Bounds from concavity in the Hubbard model on the square lattice at n = 1/2

Spin-½ electrons move on an infinite two-dimensional lattice. The bond vectors, in the lattice basis, are (1,0), (0,1). Each site has four bonds.

  H = −Σ_bonds t T_ij + Σ_sites U d_i,

with T_ij = Σ_σ (c†_iσ c_jσ + h.c.), n_i = n_i↑ + n_i↓ and d_i = n_i↑ n_i↓. Here t = 1 and U = 4. There are n = 1/2 electrons per site, and e is the ground-state energy per site. What do energy bounds at other values of U prove about w = ⟨∂H/∂U⟩ per site, in any ground state at U = 4?

Bounds on e and w are rounded outwards (lower ones down, upper ones up), and a tiny safety margin can shift even round values. Gaps come from the printed numbers.

Here w = ⟨d_i⟩, averaged over equivalent terms. The ground state at U = 4 is a trial state at any other U, so e(U) ≤ e(4) + (U − 4)w. A lower bound at a larger U therefore limits w from below, and one at a smaller U from above.

Lower bounds come from Anderson's argument. In a symmetry-averaged state equivalent terms have equal means, so one cell of H − μ Σ n_i has the same mean as any cluster operator h with the same total coefficient for each type of term. That mean is at least the lowest level of h over all particle numbers. The coefficients are optimized on the sites 00 01 02 11, and then on 01 02 10 11 12 13 21 22, there with T_ij and S_i·S_j allowed on further pairs (S_i the spin at i), in 6 s a point. Sites are named by position, so 10 is the site at (1,0). Upper bounds are from mean-field states or strips in matrix-product states of bond dimension up to 64. The gap between the two is given relative to the energy that the upper bound gains over uncorrelated sites, filled at random so as to minimize just the on-site terms. These have energy 0.

At U = 4, with sites numbered from 1 as listed, the coefficients on four sites, at μ = −0.55, round to
  h = −2(T_12 + T_23 + T_24)/3 + 1.62(d_1 + d_3 + d_4)/3 + 2.38 d_2 − 0.3(n_1 + n_3 + n_4)/3 + 0.85 n_2.
With 0, 1, 2, … electrons the lowest levels are about 0.00, −0.87, −1.533, −1.530, −1.46, −1.07, −0.67, 1.45, 5.10. The proved minimum gives e ≥ −1.5332 − 0.55 × 0.5 ≥ −1.809.

At U = 8, the coefficients on four sites, at μ = −0.13, round to
  h = −2(T_12 + T_23 + T_24)/3 + 3.39(d_1 + d_3 + d_4)/3 + 4.61 d_2 − 0.45(n_1 + n_3 + n_4)/3 + 0.58 n_2.
The levels are about 0.00, −1.00, −1.629, −1.624, −1.39, −0.51, 0.39, 2.77, 8.26. The proved minimum gives e ≥ −1.6293 − 0.13 × 0.5 ≥ −1.695.

The table's other lower bounds, including all those on 8 sites, come from separate certificates that are not shown. Unless stated otherwise, what follows uses the better lower bound in each row.
U | lower bound, 4 sites | lower bound, 8 sites | upper bound | gap
0 | −2.001 | −1.481 | – | –
1 | −1.942 | −1.426 | – | –
2 | −1.891 | −1.383 | −1.187 | 17%
3 | −1.847 | −1.347 | – | –
4 | −1.809 | −1.317 | −1.062 | 24%
6 | −1.745 | −1.272 | – | –
8 | −1.695 | −1.238 | −0.958 | 29%
12 | −1.622 | −1.194 | – | –
16 | −1.573 | −1.166 | – | –

The chords from U = 4 are:
  to 0: w ≤ (−1.062 + 1.481)/4 ≤ 0.105
  to 1: w ≤ (−1.062 + 1.426)/3 ≤ 0.122
  to 2: w ≤ (−1.062 + 1.383)/2 ≤ 0.161
  to 3: w ≤ (−1.062 + 1.347) ≤ 0.285
  to 6: w ≥ (−1.272 + 1.062)/2 ≥ −0.105
  to 8: w ≥ (−1.238 + 1.062)/4 ≥ −0.044
  to 12: w ≥ (−1.194 + 1.062)/8 ≥ −0.017
  to 16: w ≥ (−1.166 + 1.062)/12 ≥ −0.009
So −0.009 ≤ w ≤ 0.105, from U = 16 and 0. The trial state has 0.062 (uncertified). With four sites the range is −0.043 to 0.235. The short chord to 6 is not the best, and over so small a step the gap 0.255 amounts to 0.13 in w. The lower limit adds nothing to the obvious w ≥ 0.

At U = 2 the best chords go to 16 and 0: w ≥ (−1.166 + 1.187)/14 ≥ 0.001 and w ≤ (−1.187 + 1.481)/2 ≤ 0.147, against 0.062 in the trial state.
At U = 8 the best chords go to 16 and 0: w ≥ (−1.166 + 0.958)/8 ≥ −0.026 and w ≤ (−0.958 + 1.481)/8 ≤ 0.066, against 0.012 in the trial state.
These two ranges overlap, so they do not prove that w changes at all. Concavity also fills in the table: e(5) is at least the average of −1.317 and −1.272, so at least −1.295, and at most −1.062 + 1 × (0.105) ≤ −0.957.